A quantum dot of 20 unit cubes in three layers

Layer 1:
· · · · ·
· · · · ·
A B C D ·
· · E · ·

Layer 2:
· F G · ·
· H I J K
L M N O P
Q · · · ·

Layer 3:
· · · · ·
· · R · ·
· · · S T
· · · · ·

Layers are stacked along z, with x to the right and y up the page. Bound the lowest eigenvalue λ of the continuum −∇² in the union of A to T, with ψ = 0 on its surface. Is the seven-point finite-difference eigenvalue a bound here?

Bounds are rounded outwards (lower ones down, upper ones up). Gaps come from the printed bounds.

Enlarging the dot lowers λ, so the enclosing 5×4×3 box gives λ ≥ π²(1/25 + 1/16 + 1/9) ≥ 2.108. The ball of the same volume 20, with a radius just under 1.6839, lies lower too (Faber–Krahn), so λ ≥ π²/1.6839² ≥ 3.480. Along a wall-to-wall chord of length ℓ, the kinetic energy is at least π²/ℓ² per unit probability. Summed over the axis-parallel chords through a point, 1/ℓ² is 1/25 + 1/9 + 1/4 = 361/900 in M, N and O; 1/16 + 1/9 + 1/4 = 61/144 in I; 1/25 + 1/4 + 1/4 = 27/50 in L and P; 1/16 + 1/4 + 1/4 = 9/16 in C; 1/16 + 1/9 + 1 = 169/144 in D and H; 1/16 + 1/4 + 1 = 21/16 in A, B, J and K; and no less in E, F, G, Q, R, S and T. So λ ≥ 361π²/900 ≥ 3.958.

A plane section, which costs at least its own lowest level (certified separately), can replace two of the chords. Each cube then pays for its section and for the chord normal to it.

normal | sections and their lower bounds | a cheapest cube | λ ≥
x | CEGINR 7.53; DJOS 8.10; BFHM 9.35; ALQ, KPT 9.58 | N: 7.53 + π²/25 | 7.92
y | ABCDLMNOPST 2.90; HIJKR 8.03; FG 12.33; E, Q 19.73 | M: 2.90 + π²/9 | 3.99
z | FGHIJKLMNOPQ 2.49; ABCDE 8.03; ST 12.33; R 19.73 | O: 2.49 + π²/9 | 3.58

The inscribed 4×1×2 box ABCDLMNO gives λ ≤ 21π²/16 ≤ 12.96. A better trial state mixes the normalized ground states of four boxes, each extended by zero: u₁ on ABCDLMNO (4×1×2, level 12.96), u₂ on HIJKMNOP (4×2×1, level 12.96), u₃ on OPST (2×1×2, level 14.81) and u₄ on LMNOP (5×1×1, level 20.14). Where they overlap, (∫uᵢuⱼ, ∫∇uᵢ·∇uⱼ) is (0.272, 1.42) for u₁u₂; (0.0395, 0.141) for u₁u₃; (0.559, 7.10) for u₁u₄ and u₂u₄; (0.216, 1.21) for u₂u₃; (0.274, 3.48) for u₃u₄. These are rounded to the safe side, and ψ = 9u₁ + 10u₂ + 4u₃ − 2u₄ has ∫ψ² ≥ 223.216 and ∫|∇ψ|² ≤ 2430.552, so λ ≤ 10.89.

Hersch's method gives each shared face its own number p, and adds p∫ψ² over that face to the energy on one side and −p∫ψ² on the other, which changes nothing in total. Each cube then separates into intervals with these Robin coefficients at their ends (∞ at walls), and λ is at least the lowest cube's level. The table gives each interval's two coefficients and its ground state, with rounded constants and coordinates measured within the cube, and adds up the exact levels, each rounded down.

cube | x ends: ground state | y | z | level ≥
A | (∞, −1.4): sinh(1.14x) | (∞, ∞): sin(πy) | (∞, −1.1): sinh(0.553z) | −1.31 + 9.86 − 0.31 = 8.24
B | (1.4, −1.1): sinh(1.07x + 1.0) | (∞, ∞): sin(πy) | (∞, −1.1): sinh(0.553z) | −1.14 + 9.86 − 0.31 = 8.41
C | (1.1, 0.8): cos(1.27x − 0.71) | (3.4, ∞): sin(2.51(1−y)) | (∞, −0.9): sin(0.542z) | 1.62 + 6.28 + 0.29 = 8.19
D | (−0.8, ∞): sin(0.759(1−x)) | (∞, ∞): sin(πy) | (∞, −1.6): sinh(1.43z) | 0.57 + 9.86 − 2.04 = 8.39
E | (∞, ∞): sin(πx) | (∞, −3.4): sinh(3.39y) | (∞, ∞): sin(πz) | 9.86 − 11.51 + 9.86 = 8.21
F | (∞, −1.2): sinh(0.790x) | (−1.3, ∞): sinh(0.978(1−y)) | (∞, ∞): sin(πz) | −0.63 − 0.96 + 9.86 = 8.27
G | (1.2, ∞): sin(2.09(1−x)) | (−2.5, ∞): sinh(2.46(1−y)) | (∞, ∞): sin(πz) | 4.37 − 6.08 + 9.86 = 8.15
H | (∞, −1.1): sinh(0.553x) | (−1.1, 1.3): sinh(1.08(1−y) + 1.2) | (∞, ∞): sin(πz) | −0.31 − 1.16 + 9.86 = 8.39
I | (1.1, 0.9): cos(1.30x − 0.70) | (−0.6, 2.5): sin(0.493(1−y) + 0.19) | (∞, 3.4): sin(2.51z) | 1.70 + 0.24 + 6.28 = 8.22
J | (−0.9, 1.1): sinh(0.862(1−x) + 1.1) | (−1.3, ∞): sinh(0.978(1−y)) | (∞, ∞): sin(πz) | −0.75 − 0.96 + 9.86 = 8.15
K | (−1.1, ∞): sinh(0.553(1−x)) | (−1.4, ∞): sinh(1.14(1−y)) | (∞, ∞): sin(πz) | −0.31 − 1.31 + 9.86 = 8.24
L | (∞, −1.6): sinh(1.43x) | (3.4, ∞): sin(2.51(1−y)) | (1.1, ∞): sin(2.06(1−z)) | −2.04 + 6.28 + 4.24 = 8.48
M | (1.6, −0.7): sinh(0.412x + 0.26) | (∞, 1.1): sin(2.06y) | (1.1, ∞): sin(2.06(1−z)) | −0.17 + 4.24 + 4.24 = 8.31
N | (0.7, 0.1): cos(0.825x − 0.70) | (∞, 0.6): sin(1.88y) | (0.9, ∞): sin(1.99(1−z)) | 0.67 + 3.53 + 3.97 = 8.17
O | (−0.1, 1.3): cos(0.868x + 0.11) | (∞, 1.3): sin(2.12y) | (1.6, 2.4): cos(1.71z − 0.75) | 0.75 + 4.49 + 2.91 = 8.15
P | (−1.3, ∞): sinh(0.978(1−x)) | (∞, 1.4): sin(2.15y) | (∞, 1.5): sin(2.17z) | −0.96 + 4.61 + 4.72 = 8.37
Q | (∞, ∞): sin(πx) | (∞, −3.4): sinh(3.39y) | (∞, ∞): sin(πz) | 9.86 − 11.51 + 9.86 = 8.21
R | (∞, ∞): sin(πx) | (∞, ∞): sin(πy) | (−3.4, ∞): sinh(3.39(1−z)) | 9.86 + 9.86 − 11.51 = 8.21
S | (∞, 1): sin(2.03x) | (∞, ∞): sin(πy) | (−2.4, ∞): sinh(2.36(1−z)) | 4.11 + 9.86 − 5.56 = 8.41
T | (−1, ∞): (1−x) | (∞, ∞): sin(πy) | (−1.5, ∞): sinh(1.29(1−z)) | 9.86 − 1.66 = 8.20

Hence λ ≥ 8.15, set by G, J and O, which beats the planes' 7.92. Subdividing tightens this. Each row below uses the optimal p on its grid for the lower bound, and Rayleigh–Ritz with piecewise triquadratic functions for the upper one. Graded parts grow as 1:3:5 from both ends.

parts per side | numbers p | functions | lower | upper | gap/upper | time
1 | 27 | 55 | 8.23 | 9.88 | 17% | 10 ms
2 equal | 348 | 807 | 8.71 | 9.69 | 10% | 70 ms
4 equal | 3312 | 8239 | 9.12 | 9.59 | 4.9% | 0.8 s
4 graded | 3312 | 8239 | 9.23 | 9.56 | 3.5% | 0.8 s
6 graded | 11772 | 29975 | 9.37 | 9.54 | 1.8% | 7.7 s

On a box, the seven-point Laplacian always underestimates λ. On this region it gives, in floating point:

spacing | inner points | eigenvalue | verdict
1/2 | 55 | 9.46 | inside the enclosure
1/3 | 284 | 9.76 | too high
1/4 | 807 | 9.78 | too high
1/6 | 3215 | 9.73 | too high
1/8 | 8239 | 9.68 | too high

So it is not a lower bound here.